The one-dimensional exponential model of H₄⁺

Three electrons on a continuous line repel by w(r) = exp(−r/3), in atomic units. Fixed nuclei of charges 1, 1, 1 and 1 at x = −4, −2.5, 0 and 4 attract each with v(x) = −exp(−|x + 4|/3) − exp(−|x + 2.5|/3) − exp(−|x|/3) − exp(−|x − 4|/3). E is the lowest doublet. Nuclear repulsion is not included.

Bounds, including those on v, orbital energies and Onsager's cost, are rounded outwards (lower ones down, upper ones up). Gaps and the percentage recovered come from the printed numbers.

Cutting the line at ±12 with Neumann conditions can only lower E, and v ≥ −0.135 outside. With one, two or three electrons out there, their repulsion dropped and the rest bounded as below, the energy is at least −3.170 − 0.135 = −3.305, −1.876 − 2 × 0.135 = −2.146 or −3 × 0.135 = −0.405. So a lower bound for |x| < 12 holds on the whole line, up to −3.305.

At the nuclei, v(−4) = −1 − exp(−0.5) − exp(−4/3) − exp(−8/3) = −1.940, v(−2.5) = −exp(−0.5) − 1 − exp(−5/6) − exp(−13/6) = −2.156, v(0) = −exp(−4/3) − exp(−5/6) − 1 − exp(−4/3) = −1.962 and v(4) = −exp(−8/3) − exp(−13/6) − exp(−4/3) − 1 = −1.448. Inside the cuts, orbitals 1 to 5 have energies of at least −1.876, −1.571, −1.270, −1.093, −0.830. Dropping w gives E ≥ −2 × 1.876 − 1.571 = −5.323.

Onsager: w is positive definite, so the three electrons with countercharges 0.6, 0.8, 0.8 and 0.5 at −4, −2.5, 0 and 4 have energy ≥ 0, self-terms included. In place of their repulsion, v becomes −0.4 exp(−|x + 4|/3) − 0.2 exp(−|x + 2.5|/3) − 0.2 exp(−|x|/3) − 0.5 exp(−|x − 4|/3), at a cost of ½(3 + 0.6² + 0.8² + 0.8² + 0.5²)w(0) + 0.48w(1.5) + 0.64w(2.5) + 0.88w(4) + 0.4w(6.5) + 0.3w(8) ≤ 3.313. The new levels inside the cuts give E ≥ −2 × 0.497 − 0.421 − 3.313 = −4.728, recovering 46% of w's effect (about 1.30).

A preliminary trial state gives E ≤ −4.01. Bazley's inequality w ≥ P[P(w + c)⁻¹P]⁻¹P − c holds for any projection P and shift c > 0. If P keeps the orbital products with energy under the cutoff −4.01 + 3c, all others stay at or above −4.01, and a finite matrix gives the bound. Projected singly, the pairs in the orbitals (1,1,2), even or odd under exchange, would trade means for harmonic means:
pair | number | ⟨w⟩ | 1/⟨1/(w + 0.1)⟩ − 0.1
(1,1) even | 1 | 0.660 | 0.595
(1,2) odd | 1.5 | 0.525 − 0.117 ≈ 0.408 | 0.360
(1,2) even | 0.5 | 0.525 + 0.117 ≈ 0.642 | 0.560
First order is about −5.323 + 0.660 + 1.5 × 0.408 + 0.5 × 0.642 ≈ −3.730. The cutoff −3.71 keeps 41 doublets and gives −4.022. The best trial state's main configurations in the first eight orbitals have these uncertified weights.
orbitals | energy | in that matrix's lowest state | in the best trial state
(1,1,3) | −2 × 1.876 − 1.270 = −5.022 | 0.3630 | 0.3602
(1,1,4) | −2 × 1.876 − 1.093 = −4.845 | 0.2693 | 0.2695
(1,1,2) | −2 × 1.876 − 1.571 = −5.323 | 0.2457 | 0.2418
(1,2,3) | −1.876 − 1.571 − 1.270 = −4.717 | 0.0452 | 0.0440
(1,3,4) | −1.876 − 1.270 − 1.093 = −4.239 | 0.0186 | 0.0200
(1,1,5) | −2 × 1.876 − 0.830 = −4.582 | 0.0166 | 0.0165
(2,2,3) | −2 × 1.571 − 1.270 = −4.412 | 0.0115 | 0.0131
all others | – | 0.0301 | 0.0349

Rayleigh–Ritz with walls at ±12 gives upper bounds, and gaps are relative to w's effect, 1.30.
c | cutoff | Neumann states | lower | upper | gap | time
0.1 | −3.71 | 41 | −4.0211 | −4.0152 | 0.45% | 50 ms
0.3 | −3.11 | 99 | −4.0197 | −4.0178 | 0.15% | 90 ms
0.7 | −1.91 | 359 | −4.01891 | −4.01825 | 0.051% | 0.23 s
1.5 | 0.49 | 1559 | −4.01857 | −4.01837 | 0.015% | 3.3 s
So −4.01857 ≤ E ≤ −4.01837. The trial state has ⟨Σw⟩ ≈ 0.953 and largest natural occupations 1.921, 0.999, 0.071, 0.007, with 0.65, 0.97, 0.61 and 0.77 electrons nearest to x = −4, −2.5, 0 and 4.

Moving the four nuclei gives:
spacings | nuclear repulsion | that plus E
0.5, 1.5, 3 | 2.7463 | [−2.14076, −2.14005]
1, 2, 3.5 | 2.1837 | [−2.24264, −2.24210]
1.5, 2.5, 4 | 1.752365 | [−2.26621, −2.26600]
2, 3, 4.5 | 1.4175 | [−2.25364, −2.25321]
3, 4, 5.5 | 0.9460 | [−2.19453, −2.19433]
So along this path the total has a local minimum between (1, 2, 3.5) and (2, 3, 4.5).